The muonic molecule ppμ with rounded masses: bounding the mean square distance from particle 3 from both sides by a moment bootstrap

Particles 1, 2 and 3 move with masses 9, 9 and 1 and charges 1, 1 and −1, and their centre of mass is at rest. The distances of 1 and 2 from 3 are a and b, and from each other u. Throughout, ∇² stands for Σ∇ᵢ²/mᵢ and ∇f·∇g for Σ∇ᵢf·∇ᵢg/mᵢ, summed over the moving particles. E is the ground-state energy. In units with ħ = 1, in which the Coulomb energy of unit charges at unit distance is 1,
  H = −∇²/2 + V, with V = −1/a − 1/b + 1/u.
Take it as known from a trial state that E ≤ −0.49524. The trial state's other means are not bounds, however. The task is to bound the mean square distance from particle 3 in the exact state, without a basis set.

The configurations are |a − b| ≤ u ≤ a + b. The cosines of the triangle's angles at 1, 2 and 3 are c₁ = (a² + u² − b²)/(2au), c₂ = (b² + u² − a²)/(2bu) and c = (a² + b² − u²)/(2ab). The lowest state is unique and has no nodes, so it is a function of a, b and u that is symmetric in a and b. With Δ = ∇²,
  |∇a|² = 10/9, |∇b|² = 10/9, |∇u|² = 2/9, ∇a·∇b = c, ∇a·∇u = c₁/9, ∇b·∇u = c₂/9, Δa = 20/(9a), Δb = 20/(9b), Δu = 4/(9u).
The quantity to bound is the mean of O = a²/2 + b²/2. In the trial state, which comes from a large variational calculation, this mean is about 7.7 (computed).

Let ψ be the lowest state, ⟨X⟩ the mean of X with weight |ψ|², and g = ∇ ln ψ. For any function f, ⟨f(H − E)⟩ = 0, which after integrating by parts reads
  ⟨f|g|²/2 + f(V − E) − Δf/4⟩ = 0.
For any vector field Y, integrating by parts gives
  ⟨Y·g + div Y/2⟩ = 0,
where div(h∇v) = ∇h·∇v + hΔv. Here Y and ∇f must stay bounded near the charges, have no jumps, and grow at most like a power, so that no boundary term is left. The bootstrap keeps a few of these identities, forgets that they come from a wave function, and allows any probability distribution of the configuration and of g that satisfies them. The bound is the most extreme mean of any allowed distribution. An identity that this distribution already satisfies can't improve it alone. One that it violates may not either, if other distributions tie with it. To prove a bound, add the identities with multipliers, so that f and Y become sums, and κ multiplies the virial theorem, ⟨|g|²/2 − V′/2⟩ = 0, where V′ is the derivative of V with respect to a dilation, which multiplies each term by its degree in length. Completing the square in g gives
  ⟨f(V − E) − κV′/2 − Δf/4 + div Y/2 − |Y|²/(2(f + κ))⟩ ≤ 0, provided that f ≥ 0 and f + κ ≥ 0.
As f ≥ 0, this stays true with E raised to −0.49524. Call the function in these brackets U. Then if O + U ≥ C everywhere, ⟨O⟩ ≥ C, and if O − U ≤ C everywhere, ⟨O⟩ ≤ C. “Proved” means that this was verified rigorously for all configurations by Bernstein subdivision. Proved bounds are rounded outwards. Limits are for ε → 0⁺, and a vanishing probability can still add to a mean that is large there. The distributions are rounded, so they meet even the kept identities only to within about 3% of their terms.

Each round scans a list of 25 simple identities for single additions, taking each f with its matching Y. It also looks for groups, by adding all the identities up to some degree and, if they gain, dropping the least useful in turn. It sets aside additions that gain too little, are numerically doubtful, or would bring more than 8 new identities or 18 in all. Of the rest it keeps the one with the largest estimate of ln(old gap/new gap)/(n + 1), even if another has a better bound. Here n is the number of identities added, and the gap is to the trial state's mean of O. Any other additions shown are picked afterwards, and only if their bounds are worse and don't nearly tie. The tests on the distributions also come afterwards, and play no part in the choice.

First the lower bound. Start with (1) and (2):
  (1) f = 1: ⟨|g|²⟩/2 − ⟨1/a⟩ − ⟨1/b⟩ + ⟨1/u⟩ − E = 0.
  (2) Y = ∇a + ∇b: ⟨∇a·g⟩ + ⟨∇b·g⟩ + 10⟨1/a⟩/9 + 10⟨1/b⟩/9 = 0.
With f = 0.8 and Y = 0.8∇a + 0.8∇b, ⟨O⟩ ≥ 0.7 is proved.
The allowed distribution with the smallest ⟨O⟩ is about this one (computed), which no wave function has:
  probability 1 at a = 1.18, b = 0.32, u = 0.86 (in line on the same side of 3), with g = −∇a − ∇b

Round 1. Some of the candidate identities, tested on this distribution with E = −0.49524:
  (3) Y = ∇u: ⟨∇u·g⟩ + 2⟨1/u⟩/9 = 0.
    Here the left side is 0 + 0.258 ≈ 0.258.
  (4) f = u: ⟨u|g|²⟩/2 − ⟨1/u⟩/9 + 1 − ⟨u/a⟩ − ⟨u/b⟩ − E⟨u⟩ = 0.
    Here the left side is 1.82 − 0.13 + 1.00 − 0.73 − 2.69 + 0.43 ≈ −0.30.
  (5) f = a + b: ⟨(a + b)|g|²⟩/2 − 5⟨1/a⟩/9 − 5⟨1/b⟩/9 − 2 − ⟨a/b⟩ + ⟨a/u⟩ − ⟨b/a⟩ + ⟨b/u⟩ − E⟨a + b⟩ = 0.
    Here the left side is 3.17 − 0.47 − 1.74 − 2.00 − 3.69 + 1.37 − 0.27 + 0.37 + 0.74 ≈ −2.52.
  (6) Y = a∇b + b∇a: ⟨b∇a·g⟩ + ⟨a∇b·g⟩ + 10⟨a/b⟩/9 + 10⟨b/a⟩/9 + ⟨c⟩ = 0.
    Here the left side is −0.68 − 2.49 + 4.10 + 0.30 + 1.00 ≈ 2.23.
  (7) The virial theorem, from ⟨[H, G]⟩ = 0 for the generator G of dilations: ⟨|g|²⟩/2 − ⟨1/a⟩/2 − ⟨1/b⟩/2 + ⟨1/u⟩/2 = 0.
    Here the left side is 2.11 − 0.42 − 1.56 + 0.58 ≈ 0.71.
  (8) Y = u∇u: ⟨u∇u·g⟩ + 1/3 = 0.
    Here the left side is 0 + 0.333 ≈ 0.333.
  (9) Y = u∇a + u∇b: ⟨u∇a·g⟩ + ⟨u∇b·g⟩ + ⟨c₁ + c₂⟩/18 + 10⟨u/a⟩/9 + 10⟨u/b⟩/9 = 0.
    Here the left side is −1.82 − 1.82 + 0 + 0.81 + 2.99 ≈ 0.16.
Adding identities to those kept so far would give (computed):
  (3), (4), (5), (6), (7) and (8): ⟨O⟩ ≥ 4.6
  (4) and (9): no gain (meaning under about 1% of what is left to gain)
  (3): ⟨O⟩ ≥ 0.9
  (7): ⟨O⟩ ≥ 1.9
Keep (3), (4), (5), (6), (7) and (8). Leaving one of them out would give, for example (computed):
  (3), (4), (5), (6) and (7) alone: ⟨O⟩ ≥ 3.4
  (3), (4), (5), (6) and (8) alone: ⟨O⟩ ≥ 2.9
With f = 3 + 2a + 2b + 3.5u, Y = (12.8 + 5b)∇a + (12.8 + 5a)∇b + (16u − 29)∇u and κ = 20, ⟨O⟩ ≥ 4.5 is proved.
One more round was tried, but did not end in a better proved bound.

Now the upper bound. Start with (1) and (2).
No bound is found with these alone, so the search first adds (10), (11) and (12):
  (10) f = a² + b²: ⟨(a² + b²)|g|²⟩/2 − 10/3 − ⟨a²/b⟩ + ⟨a²/u⟩ − ⟨a⟩ − ⟨b²/a⟩ + ⟨b²/u⟩ − ⟨b⟩ − E⟨a² + b²⟩ = 0.
  (11) Y = a²∇b + b²∇a: ⟨b²∇a·g⟩ + ⟨a²∇b·g⟩ + 10⟨a²/b⟩/9 + 10⟨b²/a⟩/9 + ⟨ac⟩ + ⟨bc⟩ = 0.
  (12) Y = a²∇a + b²∇b: ⟨a²∇a·g⟩ + ⟨b²∇b·g⟩ + 20⟨a⟩/9 + 20⟨b⟩/9 = 0.
With f = 100 + 19.22a² + 19.22b² and Y = (115 + 0.4a² + 17.3b²)∇a + (115 + 17.3a² + 0.4b²)∇b, ⟨O⟩ ≤ 63 is proved.

Round 1. Some of the candidate identities:
  (13) Y = a∇a + b∇b: ⟨a∇a·g⟩ + ⟨b∇b·g⟩ + 10/3 = 0.
Adding identities to those kept so far would give (computed):
  (13): ⟨O⟩ ≤ 22
  (3): ⟨O⟩ ≤ 59
Keep (13). With f = 18 + 11.11a² + 11.11b² and Y = (17 + 11a + 10b²)∇a + (17 + 11b + 10a²)∇b, ⟨O⟩ ≤ 22.1 is proved.

Round 2. Some of the candidate identities:
  (14) Y = a∇u + b∇u: ⟨(a + b)∇u·g⟩ + ⟨c₁ + c₂⟩/18 + 2⟨a/u⟩/9 + 2⟨b/u⟩/9 = 0.
Adding identities to those kept so far would give (computed):
  (7): ⟨O⟩ ≤ 21.3
  (3): ⟨O⟩ ≤ 21.2
  (3), (4), (6), (8), (9) and (14): ⟨O⟩ ≤ 15.5
  (8): no gain
Keep (3), (4), (6), (8), (9) and (14). Leaving one of them out would give, for example (computed):
  (3), (4), (8), (9) and (14) alone: ⟨O⟩ ≤ 17.8
  (3), (4), (6), (8) and (9) alone: ⟨O⟩ ≤ 16.3
With f = 19.9 + 17.8u + 11.22a² + 11.22b² and Y = (18 + 6.6a + 9b + 7u + 0.005a² + 10.1b²)∇a + (18 + 9a + 6.6b + 7u + 10.1a² + 0.005b²)∇b + (−60 − 30a − 30b + 60u)∇u, ⟨O⟩ ≤ 16 is proved.

Round 3. Some of the candidate identities:
  (15) f = au + bu: ⟨(au + bu)|g|²⟩/2 − ⟨c₁ + c₂⟩/18 − ⟨a/u⟩/9 − 5⟨u/a⟩/9 − ⟨b/u⟩/9 − 5⟨u/b⟩/9 + ⟨a⟩ − ⟨au/b⟩ − ⟨bu/a⟩ + ⟨b⟩ − 2⟨u⟩ − E⟨au + bu⟩ = 0.
  (16) Y = au∇b + bu∇a: ⟨bu∇a·g⟩ + ⟨au∇b·g⟩ + 10⟨au/b⟩/9 + 10⟨bu/a⟩/9 + ⟨ac₂⟩/18 + ⟨bc₁⟩/18 + ⟨uc⟩ = 0.
  (17) Y = au∇a + bu∇b: ⟨au∇a·g⟩ + ⟨bu∇b·g⟩ + 10⟨u⟩/3 + ⟨ac₁⟩/18 + ⟨bc₂⟩/18 = 0.
  (18) f = u²: ⟨u²|g|²⟩/2 − 1/3 − ⟨u²/a⟩ − ⟨u²/b⟩ + ⟨u⟩ − E⟨u²⟩ = 0.
  (19) Y = u²∇a + u²∇b: ⟨u²∇a·g⟩ + ⟨u²∇b·g⟩ + 10⟨u²/a⟩/9 + 10⟨u²/b⟩/9 + ⟨u(c₁ + c₂)⟩/9 = 0.
  (20) f = ab: ⟨ab|g|²⟩/2 − 5⟨a/b⟩/9 − 5⟨b/a⟩/9 − ⟨a⟩ + ⟨ab/u⟩ − ⟨b⟩ − ⟨c⟩/2 − E⟨ab⟩ = 0.
  (21) Y = ab∇a + ab∇b: ⟨ab∇a·g⟩ + ⟨ab∇b·g⟩ + ⟨a(10 + 3c)⟩/6 + ⟨b(10 + 3c)⟩/6 = 0.
  (22) Y = a²∇u + b²∇u: ⟨(a² + b²)∇u·g⟩ + 2⟨a²/u⟩/9 + 2⟨b²/u⟩/9 + ⟨ac₁⟩/9 + ⟨bc₂⟩/9 = 0.
Adding identities to those kept so far would give (computed):
  (7): ⟨O⟩ ≤ 15.2
  (15), (16) and (17): ⟨O⟩ ≤ 15.3
  (5): ⟨O⟩ ≤ 15.4
  (16), (17), (18), (19), (20) and (21): ⟨O⟩ ≤ 10.6
  (22): ⟨O⟩ ≤ 15.4
Keep (16), (17), (18), (19), (20) and (21). Leaving one of them out would give, for example (computed):
  (16), (17), (18), (19) and (20) alone: ⟨O⟩ ≤ 12.4
  (16), (17), (18), (19) and (21) alone: ⟨O⟩ ≤ 14.7
With f = 43.84 + 33u + 8.81a² − 12ab + 8.81b² + 4u² and Y = (39.5 − 2.7a + 11b + 12.8u + 3.38a² − 6ab − 5au + 4.53b² + 5.3bu + 1.7u²)∇a + (39.5 + 11a − 2.7b + 12.8u + 4.53a² − 6ab + 5.3au + 3.38b² − 5bu + 1.7u²)∇b + (−118 − 10a − 10b + 60u)∇u, ⟨O⟩ ≤ 10.7 is proved.

Together, 4.5 ≤ ⟨O⟩ ≤ 10.7.